Relaxation rate of a birth–death process with self-repressed production

A count n = 0, 1, 2, … rises by one at rate b(n) = 0.25n(n − 1) + 40/(n + 5) (pairwise autocatalysis + self-repressed production) and falls by one at rate d(n) = 0.5n(n − 1) + 6 min(n, 4) (pairwise competition + service). Bound the generator's gap Δ, with no cut-off on n.

Bounds are rounded outwards (lower ones down, upper ones up). Percentages come from the printed bounds.

For any observable f, the differences f(n+1) − f(n) decay under a tridiagonal matrix whose row n is −d(n), a(n) = b(n) + d(n+1), −b(n+1). Constants drop out, so its lowest level is Δ. A positive trial vector with successive ratios v(n) gives Chen's Barta-type bound Δ ≥ inf κ(n), κ = a(n) − d(n)/v(n−1) − b(n+1)v(n).
With v = 1, κ = (n³ + 11n² + 30n + 80)/[2(n + 5)(n + 6)] for n ≥ 4, and runs 22/3, 313/42, 54/7, 145/18, 22/9, 63/22, 109/33, …. Its least value is at n = 4, so Δ ≥ 22/9.
With v = 11/9, κ = (7n⁴ + 147n³ + 1844n² + 9844n + 25040)/[198(n + 5)(n + 6)] for n ≥ 4, and runs 158/27, 7.16, 8.63, 10.2, 584/99, 6.57, …. Its least value is at n = 0, so Δ ≥ 158/27.

From π(n+1)/π(n) = b(n)/d(n+1), the equilibrium π runs 0.305, 0.407, 0.209, 0.062, 0.013, 0.0029, …, with median 1. Hardy's inequality gives Δ ≥ 1/(4B), where B is the largest product of a tail's probability and the resistance Σ1/(πb) between it and the median. From the unrounded π, the largest on each side are 1/b(0) = 1/8 for n = 0 and 0.288 × 0.369 for n ≥ 2. So Δ ≥ 1/(4 × 0.125) ≥ 2.00.

To force κ ≥ x, take p(n) = b(n+1)v(n) from the pivots p(n) = a(n) − x − b(n)d(n)/p(n−1):
n | b | d | a | p at x = 7.3, rounded down | at 7.4, up
0 | 8 | 0 | 14 | 6.7 | 6.6
1 | 20/3 | 6 | 59/3 | 6.39 | 6.21
2 | 87/14 | 13 | 381/14 | 7.27 | 6.81
3 | 6.5 | 21 | 36.5 | 10.4 | 9.06
4 | 67/9 | 30 | 373/9 | 12.6 | 9.4
5 | 9 | 34 | 48 | – | 8.05
6 | 245/22 | 39 | 1235/22 | – | −5.21
As p(4) ≥ (4/3)b(5), continue with v = 4/3. Then κ(5 + j) − 7.3 ≥ (5j⁴ + 190j³ + 2479j² + 10774j + 4640)/[120(j + 10)(j + 11)] ≥ 0, so Δ ≥ 7.3. The pivot −5.21 shows that a finite block has a level at or below 7.4, so Δ ≤ 7.4.

The same two tests, with x optimized:
pivots kept | tail v | Δ ≥ | Δ ≤ | width over the best upper bound | seconds
2 | 9/7 | 6.40 | 9.91 | 48% | 0.1
5 | 13/10 | 7.336 | 7.54 | 2.8% | 0.1
7 | 6/5 | 7.3492 | 7.392 | 0.58% | 0.1
9 | 11/10 | 7.35323 | 7.3620 | 0.12% | 0.1
11 | 21/20 | 7.35363 | 7.3556 | 0.027% | 0.1
14 | 51/50 | 7.35369 | 7.35390 | 0.0029% | 0.1
16 | 1 | 7.35370 | 7.35375 | <0.001% | 0.1

So 7.35370 ≤ Δ ≤ 7.35375, a width of under 0.001% of the upper bound. Hardy reaches 27% of that bound, and v = 11/9 reaches 80%. The test function n has ⟨b⟩/Var n ≈ 6.99/0.948, about 1.00 times that bound (uncertified).